Casimir inequalities for the spin-½ Heisenberg chain of bow ties

Each cell n ∈ ℤ has spins aₙ, bₙ, cₙ, dₙ and fₙ of length ½ (ħ = 1), and

H = Σₙ [2 (aₙ·cₙ + bₙ·cₙ + cₙ·dₙ + cₙ·fₙ) + 3 (aₙ·bₙ + dₙ·fₙ) + 4 (dₙ·aₙ₊₁ + fₙ·bₙ₊₁)].

Bound the ground-state energy per cell, e, in exact rationals by adding angular momenta.

Bounds and percentage ranges are rounded outwards (lower ends down, upper ends up), but a fraction's decimal after ≈ is rounded to the nearest. The gap and percentages come from the printed bounds.

Averaged over n, let x = ⟨aₙ·cₙ + bₙ·cₙ + cₙ·dₙ + cₙ·fₙ⟩/4, y = ⟨aₙ·bₙ + dₙ·fₙ⟩/2 and z = ⟨dₙ·aₙ₊₁ + fₙ·bₙ₊₁⟩/2, so that e = 8x + 6y + 8z. A block here is two groups of spins, with one coupling inside each and one between them. The pairs in a group of total length A add up to [A(A + 1) − Σs(s + 1)]/2, and groups of lengths A ≥ B have a scalar product in [−B(A + 1), AB]. A block's lowest level, averaged over its images under the lattice's symmetries, is a linear inequality on the means, and a linear program combines these.

Single bonds give x ≥ −3/4, y ≥ −3/4 and z ≥ −3/4, so e ≥ −6 − 9/2 − 6 = −33/2 = −16.5.

Blocks of three spins:
- (a₁ + b₁ + c₁)² ≥ 3/4 (spin ½ or more) puts its three pairs' sum at or above (3/4 − 3×3/4)/2, so 2x + y ≥ −3/4 (the last optimum had −9/4).
- d₁·(f₁ + a₂) ≥ −½×(1 + 1), so y + z ≥ −1 (was −3/2).
Then e = 4(2x + y) + 2(y + z) + 6z ≥ −3 − 2 − 9/2 = −19/2 = −9.5. An optimal point is x = −1/4, y = −1/4, z = −3/4. Such blocks of four, five or six gain nothing in x, y and z alone.

Bring in the uncoupled p = ⟨dₙ·bₙ₊₁ + fₙ·aₙ₊₁⟩/2, which must cancel in the end:
- With d₁ + f₁ of length 0 or 1, 2 (d₁ + f₁)·(c₁ + a₂ + b₂) + 5 d₁·f₁ is at least 0 − 15/4 = −15/4 or −5 + 5/4 = −15/4, so 4x + 5y + 4z + 4p ≥ −15/4.
- With d₁ + a₂ of length 0 or 1, −2 f₁·(d₁ + a₂) + d₁·a₂ is at least 0 − 3/4 = −3/4 or −1 + 1/4 = −3/4, so −2y + z − 2p ≥ −3/4.
- f₁·a₂ ≤ ½×½, so p ≤ 1/4.
Then e = (8/11)(2x + y) + (18/11)(4x + 5y + 4z + 4p) + (16/11)(−2y + z − 2p) − (40/11)p ≥ −6/11 − 135/22 − 12/11 − 10/11 = −191/22 ≈ −8.6818. An optimal point is x = −3/11, y = −9/44, z = −29/44, p = 1/4.

Bring in the uncoupled q = ⟨cₙ·aₙ₊₁ + cₙ·bₙ₊₁ + dₙ·cₙ₊₁ + fₙ·cₙ₊₁⟩/4, which must cancel in the end:
- With c₁ + f₁ + a₂ of length ½ or 3/2, 3 d₁·(c₁ + f₁ + a₂) + c₁·f₁ + c₁·a₂ + f₁·a₂ is at least −9/4 − 3/4 = −3 or −15/4 + 3/4 = −3, so 4x + 3y + 3z + p + q ≥ −3.
- (c₁ + d₁ + a₂)² ≥ 3/4 (spin ½ or more) puts its three pairs' sum at or above (3/4 − 3×3/4)/2, so x + z + q ≥ −3/4.
- With c₁ + f₁ of length 0 or 1, −2 a₂·(c₁ + f₁) + c₁·f₁ is at least 0 − 3/4 = −3/4 or −1 + 1/4 = −3/4, so x − 2p − 2q ≥ −3/4.
- (d₁ + f₁ + a₂)² ≥ 3/4 (spin ½ or more) puts its three pairs' sum at or above (3/4 − 3×3/4)/2, so y + z + p ≥ −3/4.
Then e = (10/9)(4x + 3y + 3z + p + q) + 2(x + z + q) + (14/9)(x − 2p − 2q) + (2/3)(y + z) + 2(y + z + p) ≥ −10/3 − 3/2 − 7/6 − 2/3 − 3/2 = −49/6 ≈ −8.1667. An optimal point is x = −1/12, y = −1/4, z = −3/4, p = 1/4, q = 1/12.

All two-group blocks of up to six among seven consecutive spins (ordered a₁, b₁, c₁, d₁, f₁, a₂, …), with 12 unknowns, stay at −49/6. The uncoupled p and q were picked with hindsight, by trying subsets of the means in this program's certificate.

From above, take products of blocks in which two groups at full length are coupled to their least total spin. The projection theorem gives the moments, and a bond between blocks has their product. Periods of 1 and 2 cells were searched.
- Single spins, repeated every cell: point a₁, c₁, f₁ up and b₁, d₁ down. Then x = (−2×1/4 + 2×1/4)/4 = 0, y = −1/4 and z = −1/4, so e ≤ −7/2 = −3.5.
- Pairs, repeated every cell: couple d₁ with a₂ to a singlet, so that ⟨d₁·a₂⟩ = −3/4; likewise f₁ with b₂; point c₁ up. Then x = 0, y = 0 and z = −3/4, so e ≤ −6.
- Up to five spins, repeated every cell: couple d₁ + b₂ (spin 1) with f₁ + a₂ (spin 1) to a singlet, so that, for example, ⟨d₁·f₁⟩ = −1/2; point c₁ up. Then x = 0, y = −1/2 and z = −1/2, so e ≤ −7.

Numerically, locally translation-invariant density matrices on 11 spins certify e ≥ −7.604 (0.7 s for the best cluster tried), and a matrix-product state of bond dimension 32 certifies e ≤ −7.569 (1 s). The gap between the rational bounds −49/6 and −7 is 1.17, about 15% of |e| ≈ 7.569. By the numerical bounds, the rational lower bound's own error is 48 to 52% of that gap.

The matrix-product state has x = −0.1302, y = −0.2699, z = −0.6136, p = 0.1741 and q = 0.0937 (uncertified). Its excess over −49/6 is the sum of each inequality's slack times its multiplier:

inequality | slack | multiplier | product
4x + 3y + 3z + p + q ≥ −3 | 0.0965 | 10/9 | 0.1072
x + z + q ≥ −3/4 | 0.0999 | 2 | 0.1998
x − 2p − 2q ≥ −3/4 | 0.0842 | 14/9 | 0.1310
y + z ≥ −1 | 0.1165 | 2/3 | 0.0777
y + z + p ≥ −3/4 | 0.0406 | 2 | 0.0812

These products, from the rounded means, add up to 0.5969.

With coupling J on the z bonds, e = 8x + 6y + 2Jz. Leaving out the uncoupled pairs, the inequalities above give:

J | optimal x, y, z | e ≥
0 to 1 | 0, −3/4, −1/4 | −9/2 − (1/2)J
1 to 12 | −1/4, −1/4, −3/4 | −7/2 − (3/2)J